Boundary terms in a cluster bound for the spinless t–V model on a two-dimensional net with triangles, 10-rings and five sites per cell at n = 3/5

Spinless fermions move on an infinite two-dimensional lattice with sites A, B, C, D and E in each cell. Each cell's bonds, with the far end's cell offset in brackets, are of four types:
  α: A–B, A–C, B–D, C–D
  β: A–E, E–D(1,0)
  γ: B–C
  δ: C–B(1,1)
Coordination numbers are 3 for A and D, 4 for B and C, and 2 for E.

  H = Σ_bonds [−t T_ij + V n_i n_j],

with T_ij = c†_i c_j + h.c. and n_i = c†_i c_i. Here t = 1 and V = 4. There are n = 3/5 fermions per site, or 3 per cell, and e is the ground-state energy per site.

Take the cluster C00 A01 E01 A11 B11 C11 D11 B22, with sites numbered 1 to 8 in that order. Sites are named by position, so B10 is site B of cell (1,0). Which equalities between the means of equivalent operators raise its lower bound on e most, starting from equal weights?

Bounds are rounded outwards (lower ones down, upper ones up). Gaps and percentages come from the printed numbers.

Averaging a ground state over the lattice's symmetries keeps its energy and gives equivalent terms equal means. The equivalent sites are A ~ D and B ~ C. So if a cluster operator h has the same total coefficient, for each type of term, as one cell of H − μ Σ n_i, then 5e − 3μ = ⟨h⟩, which is at least the lowest level λ of h over all sectors of particle number. Each bound has its own best μ, and a cluster's means refer to a mixture of the lowest states of h with the right density. The cluster has the bonds α 45 46 57 67, β 23 37, γ 56, δ 15 68. Equal weights give
  h = −(T_23 + T_37 + T_45 + T_46 + T_56 + T_57 + T_67) − 0.5(T_15 + T_68) + 4(n_2 n_3 + n_3 n_7 + n_4 n_5 + n_4 n_6 + n_5 n_6 + n_5 n_7 + n_6 n_7) + 2(n_1 n_5 + n_6 n_8) − μ[(2/3)(n_2 + n_4 + n_7) + 0.5(n_1 + n_5 + n_6 + n_8) + n_3],
and e ≥ −0.2546 at μ ≈ 2.50. The largest sector has 70 states. Some of the means that should agree are (uncertified)
  T_45 0.328, T_57 0.281;
  T_23 0.520, T_37 0.458;
  n_2 0.889, n_4 0.928, n_7 0.846;
  n_1 0.996, n_5 0.062.

Upper bounds come from trial states. Uncorrelated sites, filled at random, have energy 2.304. A Hartree–Fock state in a doubled cell (densities that differ by up to 0.80 on equivalent sites) gives e ≤ 0.9437. Separate strips holding 15/16 of the bonds, in matrix-product states of bond dimension 50, give e ≤ 1.0114. A gap is the distance from a lower bound to 0.9437, relative to the energy 2.304 − 0.9437 = 1.3603 gained over the uncorrelated sites.

If operators F and G are equivalent in the lattice, a multiple of F − G may be added to h, and the best one forces ⟨F⟩ = ⟨G⟩. Below, operators are averaged over the permutations generated by (1 8)(5 6). For the five types of operator whose means disagree most, among simple ones on up to three orbitals, imposing just the most violated relation gives
  n_1 − n_5, with mean 0.934: e ≥ 0.6785;
  n_4 − n_7, with mean 0.082: e ≥ −0.2471;
  n_1 n_4 − n_1 n_7, with mean 0.081: e ≥ −0.2472;
  n_1 n_4 n_8 − n_1 n_7 n_8, with mean 0.080: e ≥ −0.2472;
  T_23 − T_37, with mean 0.062: e ≥ −0.2542.
Each step below makes such trials and keeps the best, reoptimizing all coefficients. An arrow is a translation, and ~ another symmetry.
step | F | G | their sites | ⟨F⟩, ⟨G⟩ before | both after | lower bound | its rise as a share of the starting gap
1 | n_1 | n_5 | C00 ~ B11 | 0.996, 0.062 | 0.510 | 0.6785 | 78%
2 | n_2 | n_7 | A01 ~ D11 | 0.948, 0.300 | 0.533 | 0.8465 | 14%
3 | T_23 | T_37 | A01 E01 ~ E01 D11 | 0.512, 0.341 | 0.421 | 0.8561 | 0.8%
4 | n_1 n_4 | n_1 n_7 | C00 A11 ~ C00 D11 | 0.459, 0.368 | 0.422 | 0.8662 | 0.8%
5 | T_45 | T_57 | A11 B11 ~ B11 D11 | 0.434, 0.306 | 0.368 | 0.8758 | 0.8%
6 | n_1 T_78 | n_1 T_48 | C00 D11 B22 ~ C00 A11 B22 | −0.057, −0.099 | −0.070 | 0.8794 | 0.3%
7 | n_5 n_6 n_7 | n_4 n_5 n_6 | B11 C11 D11 ~ A11 B11 C11 | 0.035, 0.013 | 0.029 | 0.8814 | 0.2%
8 | n_4 T_15 | n_7 T_15 | A11 C00 B11 ~ D11 C00 B11 | 0.315, 0.301 | 0.308 | 0.8822 | 0.1%
9 | n_7 T_16 | n_4 T_16 | D11 C00 C11 ~ A11 C00 C11 | −0.026, −0.034 | −0.028 | 0.8827 | 0.04%

Steps 4, 6, 7, 8 and 9 bring in operators that h did not contain. Rounded to three decimals, the final certificate, at μ = 9.193, adds to h
  7.236(n_1 − n_5) + 2.106(n_2 − n_7) + 0.741(T_23 − T_37) + 2.207(n_1 n_4 − n_1 n_7) + 0.531(T_45 − T_57) + 0.676(n_1 T_78 − n_1 T_48) + 1.62(n_5 n_6 n_7 − n_4 n_5 n_6) + 0.475(n_4 T_15 − n_7 T_15) + 0.552(n_7 T_16 − n_4 T_16).
With 0, 1, 2, … fermions the lowest levels are about 0.00, −11.34, −19.79, −22.90, −23.165, −23.165, −23.165, −20.79, −13.97. The proved minimum gives e ≥ [−23.1655 + 9.193 × 3]/5 = 0.8827.

Optimizing the weights of H's terms imposes 7 relations and gives 0.8775. Whole families add to that:
family | more relations | lower bound | share of that gap closed
+ n_k T_ij | 13 | 0.8841 | 10%
+ n_k n_i n_j | 4 | 0.8802 | 4.1%
+ T_ij | 1 | 0.8787 | 1.8%
+ n_i n_j | 1 | 0.8785 | 1.5%
+ the families on up to two orbitals together | 2 | 0.8808 | 5.0%
+ the families on up to three orbitals together | 19 | 0.8846 | 11%
The single families' largest mismatches at the optimized weights are n_1 T_78 −0.059 against n_1 T_48 −0.090; n_1 n_4 n_6 0.093 against n_1 n_6 n_7 0.085; T_17 −0.043 against T_14 −0.084; n_1 n_4 0.423 against n_1 n_7 0.417.
The last row took 0.4 s from a warm start, and the nine chosen relations reach 99.8% of its gain over their starting point.

The gap 0.0591 of the best bound splits among the terms of H by the difference of their uncertified means:
term | coefficient per site | mean in the bound | in the best trial state | part of the gap
T_ij on α bonds | −0.8 | 0.37163 | 0.34290 | 0.0230
n_i n_j on α bonds | 3.2 | 0.12869 | 0.08009 | −0.1555
T_ij on β bonds | −0.4 | 0.34070 | 0.22859 | 0.0448
n_i n_j on β bonds | 1.6 | 0.43357 | 0.45773 | 0.0387
T_ij on γ bonds | −0.2 | 0.11585 | 0.05394 | 0.0124
n_i n_j on γ bonds | 0.8 | 0.34601 | 0.41227 | 0.0530
T_ij on δ bonds | −0.2 | 0.48644 | 0.35440 | 0.0264
n_i n_j on δ bonds | 0.8 | 0.07047 | 0.09070 | 0.0162
These approximate parts add up to 0.0590.

Result: 0.8846 ≤ e ≤ 0.9437, a gap of 4.3%. The lower bound comes from adding the families on up to three orbitals together, by a separate certificate that is not shown.